Temple and Schur bounds for Ni₃Cr₂ as an edge-capped cubane

Sites 1, 2, 5 are Ni²⁺ (s = 1); sites 3, 4 are Cr³⁺ (s = 3/2). H = Σ J Sᵢ·Sⱼ over 8 bonds (model values, cm⁻¹):
J = 22 on 1–3
J = 18 on 2–3
J = 12 on 1–4, 1–5, 2–4, 2–5
J = 10 on 1–2
J = 8 on 3–4
Bound E(S), the lowest energy of total spin S, and find the ground state's spin.

Bounds are rounded outwards (lower ones down, upper ones up), and the squared elements w and the terms of Schur's sum are rounded up. Errors and differences come from the printed numbers.

With S(…) summing spins, H is H₀ = 10 S₁·S₂ + 8 S₃·S₄ + 12 S(1,2)·S(3,4,5) plus V = 10 S₁·S₃ + 6 S₂·S₃. If S(1,2), S(3,4) and S(3,4,5) have spins a, b and c, H₀ has Kambe's levels ε = −a(a+1) + 4 b(b+1) − 6 c(c+1) + 6 S(S+1) − 50. Piece by piece,
  6 S₃·S(1,2) ≥ −6×(3/2)×(2 + 1) = −27
  4 S₁·S₃ ≥ −4×1×(3/2 + 1) = −10
Pairs in several pieces get their full J: 6 + 4 = 10 on 1–3. So V ≥ −27 − 10 = −37.

By Weyl, a sector's nth level is at least its nth ε − 37; ρ is this bound for n = 2. Its first Kambe state has ⟨H⟩ = η ≥ E, where each bond of V adds J × projection factors × the dot product of the groups it joins. V's squared elements w to other states follow from 6j symbols, and only nonzero ones are listed. Temple gives E ≥ η − Σw/(ρ − η) if η < ρ. The Schur complement gives E ≥ L if L < ρ and Σ w/(ε − 37 − L) ≤ η − L.

S = 2, 21 multiplets: (a, b, c) = (2, 3, 4) at ε = −92, (2, 2, 3) at −68, (1, 2, 3) at −64, (2, 1, 2) at −48, …
  η = −92 + 10×(1/2)×(3/8)×(−10) + 6×(1/2)×(3/8)×(−10) = −122, and ρ = −105.
  To (2, 2, 3) at −68: w = (10 + 6)²×27/112 < 61.72
  To (1, 2, 3) at −64: w = (10 − 6)²×27/56 < 7.715
  To (2, 3, 3) at −44: w = (10 + 6)²×27/448 < 15.43
  To (1, 3, 3) at −40: w = (10 − 6)²×27/224 < 1.929
  Temple: E ≥ −122 − 86.794/17 ≥ −127.11.
  Schur: L = −125.69 works, as 61.72/20.69 + 7.715/24.69 + 15.43/44.69 + 1.929/48.69 ≤ 2.984 + 0.313 + 0.346 + 0.04 = 3.683 ≤ 3.69.

S = 1, 18 multiplets: (a, b, c) = (2, 2, 3) at ε = −92, (2, 1, 2) at −72, (1, 1, 2) at −68, (2, 3, 3) at −68, …
  η = −92 + 10×(1/2)×(1/3)×(−8) + 6×(1/2)×(1/3)×(−8) = −340/3, between −113.334 and −113.333, and ρ = −109.
  To (2, 1, 2) at −72: w = (10 + 6)²×7/25 = 71.68
  To (1, 1, 2) at −68: w = (10 − 6)²×21/25 = 13.44
  To (2, 3, 3) at −68: w = (10 + 6)²×1/9 < 28.45
  To (2, 2, 2) at −56: w = (10 + 6)²×7/180 < 9.956
  To (1, 2, 2) at −52: w = (10 − 6)²×7/60 < 1.867
  To (2, 3, 2) at −32: w = (10 + 6)²×1/1800 < 0.1423
  To (1, 3, 2) at −28: w = (10 − 6)²×1/600 < 0.02667
  Temple: E ≥ −113.334 − 125.56197/4.333 ≥ −142.32, worse than Weyl's −129.
  Schur: L = −121.83 works, as 71.68/12.83 + 13.44/16.83 + 28.45/16.83 + 9.956/28.83 + 1.867/32.83 + 0.1423/52.83 + 0.02667/56.83 ≤ 5.587 + 0.799 + 1.691 + 0.346 + 0.057 + 0.003 + 0.001 = 8.484 ≤ 8.496.

S = 0, 7 multiplets: (a, b, c) = (2, 1, 2) at ε = −84, (2, 2, 2) at −68, (1, 0, 1) at −64, (1, 1, 1) at −56, …
  η = −84 + 10×(1/2)×(1/4)×(−6) + 6×(1/2)×(1/4)×(−6) = −96, and ρ = −105.
  To (2, 2, 2) at −68: w = (10 + 6)²×9/20 = 115.2
  To (1, 0, 1) at −64: w = (10 − 6)²×25/24 < 16.67
  To (1, 1, 1) at −56: w = (10 − 6)²×5/48 < 1.667
  To (1, 2, 1) at −40: w = (10 − 6)²×1/60 < 0.2667
  Temple fails, as η ≥ ρ.
  Schur: L = −112.63 works, as 115.2/7.63 + 16.67/11.63 + 1.667/19.63 + 0.2667/35.63 ≤ 15.099 + 1.434 + 0.085 + 0.008 = 16.626 ≤ 16.63.

Diagonalization certifies −124.00076 ≤ E(2) ≤ −124.00075. Errors from that upper end, relative to η − E ≈ −122 + 124.00075 = 2.00075, with Schur and Ritz keeping the lowest Kambe states exactly:
  Weyl: ≥ −129 (250%)
  Temple: ≥ −127.11 (155%)
  1 state: ≥ −125.69 (84%), ≤ −122 (100%)
  2 states: ≥ −124.28 (14%), ≤ −123.56 (22%)
  3 states: ≥ −124.16 (8.0%), ≤ −123.67 (17%)
  6 states: ≥ −124.026 (1.3%), ≤ −123.947 (2.7%)
  10 states: ≥ −124.0046 (0.19%), ≤ −123.9939 (0.34%)
  16 states: ≥ −124.00086 (<0.01%), ≤ −124.00039 (0.018%)
Second-order perturbation theory, −122 − 61.72/24 − 7.715/28 − 15.43/48 − 1.929/52 ≈ −125.21, is too low by 60% of η − E.

For other spins Weyl gives E(3) ≥ −93 from (2, 3, 4), E(4) ≥ −45 from (2, 3, 4), E(5) ≥ 15 from (2, 3, 4), and no less for the rest. So S = 2 is lowest, by between −121.83 + 124.00075 = 2.17075 and −113.333 + 124.00076 = 10.66776 cm⁻¹.